Stability against breakup of charges (−1, +4, −1, −1, −1) of masses (3, 2, 1, 1, 1)

Five point charges move in continuous three-dimensional space, with H = Σ pᵢ²/2mᵢ + Σᵢ<ⱼ qᵢqⱼ/rᵢⱼ and ħ = 1. Particles 1 to 5 have charges −1, +4, −1, −1, −1 and masses 3, 2, 1, 1, 1. E is the bottom of the spectrum, at zero total momentum. No exclusion principle is imposed, as if identical particles were bosons or all had different internal states. Labels such as 12 name groups of particles. Is there a bound state, and by how much?

All bounds are rounded outwards (lower ones down, upper ones up). Percentages come from the printed numbers and, except the first trial function's, are rounded down.

By the HVZ theorem the continuum starts at the lowest breakup into two fragments. A trial energy proves binding only against lower bounds on those. A fragment with no attraction counts as 0, and a pair with attraction −g/r and ν = 1/mᵢ + 1/mⱼ has −g²/(2ν). Triples are bounded below by a verified local energy (Barta) or by their pairs, and quadruples by a splitting into triples. Upper bounds come from Gaussians or from their own breakups. Rounded outwards:
12: g = 4, ν = 5/6, energy −9.6
23, 24, 25: g = 4, ν = 1.5, energy [−5.3334, −5.3333]
123, 124, 125: [−13.3135, −13.2898], at least 38% below its pair 12
234, 235, 245: [−9.2109, −9.1976], at least 72% below its pair 23
1234, 1235, 1245: [−15.7489, −15.5828]
2345: [−11.8337, −11.7047]

The breakups, up to symmetry, are:
fragments | their charges | energy
1234 + 5 | +1, −1 | [−15.7489, −15.5828]
123 + 45 | +2, −2 | [−13.3135, −13.2898]
2345 + 1 | +1, −1 | [−11.8337, −11.7047]
345 + 12 | −3, +3 | −9.6
234 + 15 | +2, −2 | [−9.2109, −9.1976]
134 + 25 | −3, +3 | [−5.3334, −5.3333]
1345 + 2 | −4, +4 | 0
The lowest is 1234 + 5. If the lowest breakup has oppositely charged fragments, their 1/r tail binds them. Here every breakup is of that type. So the system is bound whatever a trial function gives.

A first trial function is exp(−Σ aᵢⱼrᵢⱼ²), with a₁₂ = 6.2, a₂₃ = a₂₄ = a₂₅ = 0.76 and the rest zero. Its kinetic energy is (3/2)Σaν ≈ (3/2)(6.2 × 5/6 + 3 × 0.76 × 1.5) ≈ 12.88. Each ⟨1/r⟩ is √(8/(πΩ)), where Ω is the pair's resistance in a network of conductances aᵢⱼ: Ω₁₂ = 0.1613, Ω₁₃ = Ω₁₄ = Ω₁₅ = 1.477, Ω₂₃ = Ω₂₄ = Ω₂₅ = 1.316, Ω₃₄ = Ω₃₅ = Ω₄₅ = 2.632. The potential energy is −4 × 3.973 + 3 × 1.313 − 12 × 1.391 + 3 × 0.9836 ≈ −25.69. The total, about −12.81, is 19% short of −15.7489.

Sums of such Gaussians, symmetrized and with every aᵢⱼ locally optimized as a random search adds terms, under a growing cap on their widths, give in ball arithmetic the upper bounds U. Margins are relative, and rounded down.
Gaussians | U | margin below −15.7489 | below −15.5828 (no proof) | seconds
1 | −14.41 | −8.51% | −7.53% | 0.04
4 | −16.40 | 4.13% | 5.24% | 0.2
12 | −16.66 | 5.78% | 6.91% | 1.1
35 | −16.7215 | 6.17% | 7.30% | 2.8
100 | −16.7281 | 6.21% | 7.34% | 9.7
300 | −16.7287 | 6.22% | 7.35% | 41

U first passes −15.7489 with four Gaussians. The system is bound, by at least 0.979. A separate splitting of H into triples gives E ≥ −17.201, so the binding energy is at most 1.62.

In the last trial state (⟨1/r⟩ is rounded so as to raise the energy, and ⟨r⟩ is uncertified):
pairs | qᵢqⱼ | ⟨1/r⟩ | ⟨r⟩ | ⟨r⟩ of the pair alone
12 | −4 | 4.6801 | 0.324 | 0.313
13, 14, 15 | +1 | 1.6855 | 0.866 | –
23, 24, 25 | −4 | 1.9340 | 0.830 | 0.563
34, 35, 45 | +1 | 1.1383 | 1.21 | –